Beyond T2 with three-electron density matrices: KSH with K–S at 5.6 Å, (6e, 7o)

The model geometry is Cs, with these bond lengths in Å: K–S 2.82; S–H 1.35. Angle: H–S–K 96°. From there K–S is set to 5.6 Å, the pieces moving rigidly. H is the Coulomb Hamiltonian of 6 electrons in the 7 natural orbitals of a ¹A′ CASSCF/def2-SVP solution, with 15 inner orbitals (12 a′, 3 a″) kept full. This finite model is defined by its integrals in double precision, and its lower bounds say nothing about the continuum.

Orbitals (Cs labels; main atomic weights; outer means beyond the valence shells):
1 (a″): S 3pπ
2 (a′): on S; S 3p 81%, H 1s 11%
3 (a′): on S; S 3p 61%, S 3s 23%
4 (a′): σ*(S–H); S 3p 35%, H 1s 34%, non-valence 23%
5 (a′), 6 (a″), 7 (a′): outer S d

The determinant Φ with occupations |2220000⟩ lies at −997.0073 hartree. E is H's lowest singlet eigenvalue, in millihartree (mEh) from there, and −E will be called the correlation energy. How much of the gap that the two-electron conditions leave do the four three-electron conditions close, and which of them matter?

Energy bounds are rounded outwards (lower ones down, upper ones up). The gaps and percentages that follow come from the printed numbers.

⟨H⟩ is linear in the one- and two-electron density matrices (the moments), so its minimum under conditions that every state obeys is a lower bound, here certified in interval arithmetic. The minimizing moments are called the optimum. With annihilators a, occupations n = a†a and their total N, ⟨B†B⟩ ≥ 0 for any linear combination B of monomials aa (D), a†a† (Q) or a†a (G). For aaa (T1) or a†aa (T2), the three-electron terms cancel in ⟨B†B + BB†⟩ ≥ 0. The moments are spin-invariant, and obey the sum rules ⟨X(N − 6)⟩ = ⟨XS_z⟩ = 0 for X = 1 or a†a.

Full CI (260 ¹A′ functions) gives a state Ψ with the leading weights |2220000⟩ 0.969, |2202000⟩ 0.0052, |2111001⟩ 0.0026, |2022000⟩ 0.0020, |1210110⟩ 0.0020, |2200200⟩ 0.0014. Ψ proves E ≤ −56.2539 and is numerically exact, so a lower bound's gap to that is its own slack. With two-electron moments alone:
conditions | E ≥ | gap | gap over −E | seconds
DQG | −65.89 | 9.6361 | 17% | 0.2
DQG+T1 | −58.79 | 2.5361 | 4.5% | 0.3
DQG+T1+T2 | −56.3578 | 0.1039 | 0.18% | 1.4

T1 and T2 each ask only that a sum of two squares be positive. With three-electron moments as further unknowns, each square can be held positive alone: ⟨B†B⟩ ≥ 0 for B of type aaa (D3) and a†a†a† (Q3), which add up to T1, and a†aa (E3) and a†a†a (F3), which add up to T2. The sum rules, now also with X = a†a†aa, tie the 20 electron triples to the 15 pairs. The unknowns grow from 365 to 3,903, and the new conditions are matrices of these sizes, by spatial symmetry.
operators | a′ | a″
D3, Q3, spin 1/2 | 60 | 52
D3, Q3, spin 3/2 | 15 | 20
E3, F3, spin 1/2 | 185 | 158
E3, F3, spin 3/2 | 75 | 72

Each line below adds some of them to DQG+T1+T2. An eigenvalue is the least value of a condition's mean square over B with coefficients of norm 1, and the last column has those below −10⁻⁵ of the conditions left out, at the optimum found. That optimum is uncertified. Its three-electron moments do not enter ⟨H⟩ and need not be unique, so one violated inequality can sometimes be mended at no cost, even where the whole condition cannot.
added | E ≥ | gap over −E | share of the DQG+T1+T2 gap closed | seconds | eigenvalues
D3 and Q3 | −56.3576 | 0.18% | 0.2% | 62 | E3 −0.00078, F3 −0.0011
E3 | −56.2696 | 0.028% | 85% | 53 | Q3 −0.00005, F3 −0.00011
F3 | −56.2912 | 0.066% | 64% | 54 | D3 −0.00050, E3 −0.00069
E3 and F3 | −56.2588 | 0.0087% | 95% | 48 | –
all four | −56.2585 | 0.0082% | 96% | 54 | –

With D3 and Q3, the optimum violates F3, for example on orbitals 1 [S 3pπ], 2, 3 [on S] and 6, 7 [outer S d]. Take B₁ = a†₁↑a†₂↑a₇↓, B₂ = a†₁↑a†₃↑a₇↓ and B₃ = a†₂↑a†₃↑a₆↓.
rounded mean of | Ψ | optimum
B₁†B₁ = (1−n₁↑)(1−n₂↑)n₇↓ = n₇↓ − n₁↑n₇↓ − n₂↑n₇↓ + n₁↑n₂↑n₇↓ | 0.000025 | 0.000038
B₂†B₂ = (1−n₁↑)(1−n₃↑)n₇↓ | 0.000024 | 0.000017
B₃†B₃ = (1−n₂↑)(1−n₃↑)n₆↓ | 0.000035 | 0.000016
B₁†B₂ = −(1−n₁↑)n₇↓a†₃↑a₂↑ | −0.000004 | 0.000012
B₁†B₃ = (1−n₂↑)a†₃↑a†₇↓a₆↓a₁↑ | −0.000001 | 0.000019
B₂†B₃ = −(1−n₃↑)a†₂↑a†₇↓a₆↓a₁↑ | −0.000003 | −0.000014
For B = B₁ − B₂ − B₃, the last column gives ⟨B†B⟩ = 0.000038 + 0.000017 + 0.000016 − 2×0.000012 − 2×0.000019 − 2×0.000014 = −0.000019, against 0.000088 in Ψ. T2 lets this pass, because the optimum's ⟨BB†⟩ is about 2.9, which makes up for it. Imposing this 3×3 block alone gains next to nothing.

With F3, the optimum violates E3, for example on orbitals 2, 3 [on S], 4 [σ*(S–H)] and 6, 7 [outer S d]. Take B₁ = a†₆↓a₃↑a₂↑, B₂ = a†₆↓a₇↑a₄↑ and B₃ = a†₇↓a₆↑a₄↑.
rounded mean of | Ψ | optimum
B₁†B₁ = n₂↑n₃↑(1−n₆↓) = n₂↑n₃↑ − n₂↑n₃↑n₆↓ | 0.97474 | 0.97469
B₂†B₂ = n₄↑(1−n₆↓)n₇↑ | 0.00074 | 0.00075
B₃†B₃ = n₄↑n₆↑(1−n₇↓) | 0.00012 | 0.00014
B₁†B₂ = (1−n₆↓)a†₂↑a†₃↑a₇↑a₄↑ | −0.02610 | −0.02613
B₁†B₃ = a†₂↑a†₃↑a₆↓a†₇↓a₆↑a₄↑ = −a†₂↑a†₃↑a†₇↓a₆↓a₆↑a₄↑ | 0.00008 | 0.00012
B₂†B₃ = −n₄↑a†₇↑a†₇↓a₆↓a₆↑ | −0.00003 | −0.00026
For B = B₁ + 27B₂ + 23B₃, the last column gives ⟨B†B⟩ = 0.97469 + 729×0.00075 + 529×0.00014 − 54×0.02613 + 46×0.00012 − 1242×0.00026 = −0.13292, against 0.13470 in Ψ. T2 lets this pass, because the optimum's ⟨BB†⟩ is about 3.3, which makes up for it. Imposing this 3×3 block alone gains next to nothing.

The optima can be compared with Ψ. In this selection, n with no arrow counts both spins.
rounded mean of | Ψ | all four | DQG+T1+T2 | DQG
n₁ | 1.984 | 1.984 | 1.983 | 1.978
n₂ | 1.980 | 1.980 | 1.980 | 1.976
n₃ | 1.974 | 1.974 | 1.973 | 1.972
n₄ | 0.027 | 0.027 | 0.027 | 0.029
n₅ | 0.014 | 0.014 | 0.014 | 0.017
n₆ | 0.012 | 0.012 | 0.012 | 0.015
n₇ | 0.010 | 0.010 | 0.010 | 0.013
a†₄↑a†₄↓a₃↓a₃↑ | −0.072 | −0.072 | −0.072 | −0.076
a†₄↑a†₄↓a₂↓a₂↑ | −0.045 | −0.045 | −0.045 | −0.051
a†₅↑a†₅↓a₃↓a₃↑ | −0.038 | −0.038 | −0.038 | −0.047

So −56.2585 ≤ E ≤ −56.2539. The three-electron conditions divide the gap by about 0.1039/0.0046 = 23, for 39 times the run time.